Contact forces on a line: energy bounds for AAAAABB with masses 1 : 2

Particles on a continuous line, at zero total momentum, have H = Σpᵢ²/2mᵢ − Σgᵢⱼ δ(xᵢ − xⱼ), with ħ = 1, masses m_A = 1 and m_B = 2, and couplings g_AA = 2, g_AB = 2 and g_BB = 1. Like particles are bosons. Bound the bottom E of the spectrum of AAAAABB, and test its stability.

Bounds given as decimals are rounded outwards (lower ones down, upper ones up), and decimal values of ε down. Percentages come from the printed numbers.

Pairs. If the kinetic energy is shared out as Σaᵢⱼpᵢⱼ², with pᵢⱼ conjugate to xᵢ − xⱼ, each attractive pair contributes at least −g²/4a. With μ the reduced mass, the naive a = 1/(12μ) drops the pairs' overall motion, and Hall and Post's a = (mᵢ + mⱼ)/(2μΣm) does not. Their optimized version also mixes spectators' momenta into each pᵢⱼ (particles are numbered alphabetically). Percentages are gaps to the best upper bound, relative to its size.
The attractive pairs AA, AB and BB get a = (1/6, 1/8, 1/12) and E ≥ 10 × (−6) + 10 × (−8) − 3 = −143 (125%), or a = (2/9, 1/4, 2/9) and E ≥ 10 × (−9/2) + 10 × (−4) − 9/8 = −689/8 (36%). With p₁₂ = (p₁ − p₂)/2, p₁₆ = (p₁ − p₆)/2 − (3/28)(p₂ + p₃ + p₄ + p₅) − (5/56)p₇ and p₆₇ = (p₆ − p₇)/2, the shares can be a = (0.26095, 0.23575, 0.10230), rounded down, and E ≥ −83.19 (31%).

Orderings. Cut space into the orderings of the particles, and split each contact's g into shares y and y′ for the two orderings that meet there. In one ordering, give the particles numbers u that step up by y from left to right. Completing the squares |∂ᵢΨ + 2mᵢuᵢΨ|², with Σmu shifted to 0, absorbs those shares and leaves the energy ε = −2[Σmu² − (Σmu)²/Σm], so E ≥ min ε. One choice is y = g/2. Another is Barta's, 2mᵢuᵢ = −∂ᵢ ln ψ for ψ = exp(−Σκᵢⱼ|xᵢ − xⱼ|) with κ = μg, and then ε is ψ's local energy. Mirror images are counted together.
Here κ = 1 (AA), 4/3 (AB) and 1 (BB).
ordering | ε for y = g/2 | 2mu from ψ | its ε
AAAAABB | −607/9 | −20/3, −14/3, −8/3, −2/3, 4/3, 17/3, 23/3 | −121/2
AAAABAB | −652/9 | −20/3, −14/3, −8/3, −2/3, 3, 4, 23/3 | −371/6
AAAABBA | −53 | −20/3, −14/3, −8/3, −2/3, 3, 5, 20/3 | −1217/18
AAABAAB | −72 | −20/3, −14/3, −8/3, 1/3, 2, 4, 23/3 | −1105/18
AAABABA | −568/9 | −20/3, −14/3, −8/3, 1/3, 2, 5, 20/3 | −403/6
AAABBAA | −412/9 | −20/3, −14/3, −8/3, 1/3, 7/3, 14/3, 20/3 | −427/6
AABAAAB | −676/9 | −20/3, −14/3, −7/3, 0, 2, 4, 23/3 | −355/6
AABAABA | −592/9 | −20/3, −14/3, −7/3, 0, 2, 5, 20/3 | −1169/18
AABABAA | −60 | −20/3, −14/3, −7/3, 0, 7/3, 14/3, 20/3 | −1241/18
ABAAAAB | −736/9 | −20/3, −5, −2, 0, 2, 4, 23/3 | −331/6
ABAAABA | −72 | −20/3, −5, −2, 0, 2, 5, 20/3 | −1097/18
BAAAAAB | −92 | −23/3, −4, −2, 0, 2, 4, 23/3 | −889/18
Halving is limited by BAAAAAB, where u = (0, 1, 2, 3, 4, 5, 6) and E ≥ −2[127 − 27²/9] = −92 (45%). Barta's choice is limited by AAABBAA, and gives E ≥ −427/6 (12%).

Best shares. Maximizing min ε, with y + y′ ≥ g at each contact, is a convex problem, whose solution is rounded here. The last column compares its multipliers with the orderings' probabilities in the best one-term trial state, each rounded so that they add up to 1.
ordering | y | ε | probability
AAAAABB | 1, 1, 1, 1, 0.864, 0.5 | −63.60 | 0.070 / 0.070
AAAABAB | 1, 1, 1, 1.052, 1.136, 0.252 | −63.58 | 0.081 / 0.081
AAAABBA | 1, 1, 1, 1.092, 0.5, 1.748 | −63.59 | 0.111 / 0.105
AAABAAB | 1, 1, 1.251, 0.948, 1, 0.282 | −63.60 | 0.084 / 0.087
AAABABA | 1, 1, 1.281, 0.908, 0.468, 1.718 | −63.59 | 0.117 / 0.112
AAABBAA | 1, 1, 1.313, 0.5, 1.532, 1 | −63.58 | 0.131 / 0.123
AABAAAB | 1, 1.456, 0.749, 1, 1, 0.301 | −63.59 | 0.081 / 0.087
AABAABA | 1, 1.479, 0.719, 1, 0.498, 1.699 | −63.58 | 0.114 / 0.112
AABABAA | 1, 1.502, 0.687, 0.687, 1.502, 1 | −63.63 | 0.065 / 0.061
ABAAAAB | 1.666, 0.544, 1, 1, 1, 0.316 | −63.58 | 0.071 / 0.080
ABAAABA | 1.684, 0.521, 1, 1, 0.521, 1.684 | −63.60 | 0.050 / 0.051
BAAAAAB | 0.334, 1, 1, 1, 1, 0.334 | −63.59 | 0.025 / 0.031
So E ≥ −63.63, and with six decimals in y, E ≥ −63.59 (0.17%, 0.1 s).

Upper bounds. The state exp(−Σ c × gap between neighbours) is continuous if each rate c depends only on the two groups that the gap separates, and an ordering then has weight Π1/c, as does its mirror image.
Barta's ψ has c = 20/3 (A|AAAABB), 23/3 (B|AAAAAB), 34/3 (AA|AAABB), 35/3 (AB|AAAAB), 40/3 (BB|AAAAA), 14 (AAA|AABB), 41/3 (AAB|AAAB) and 44/3 (ABB|AAAA), and the weighted mean of its ε gives E ≤ −63.16. Rates (6.5, 8.4, 11, 12, 14, 14, 14, 15) give −63.37, and a sum of six such terms gives −63.48 (11 s).

Result. The same method bounds the fragments, whose energies are the break-up thresholds. For the whole cluster, −63.59 ≤ E ≤ −63.48. The thresholds obey E(AAAABB) ≥ −40.08, E(AAAAAB) ≥ −38.88, E(AAABB) + E(AA) ≥ −24.02 and E(AAAAB) + E(AB) ≥ −24.00, and the rest are no lower than the last, so AAAAABB is stable by at least 23.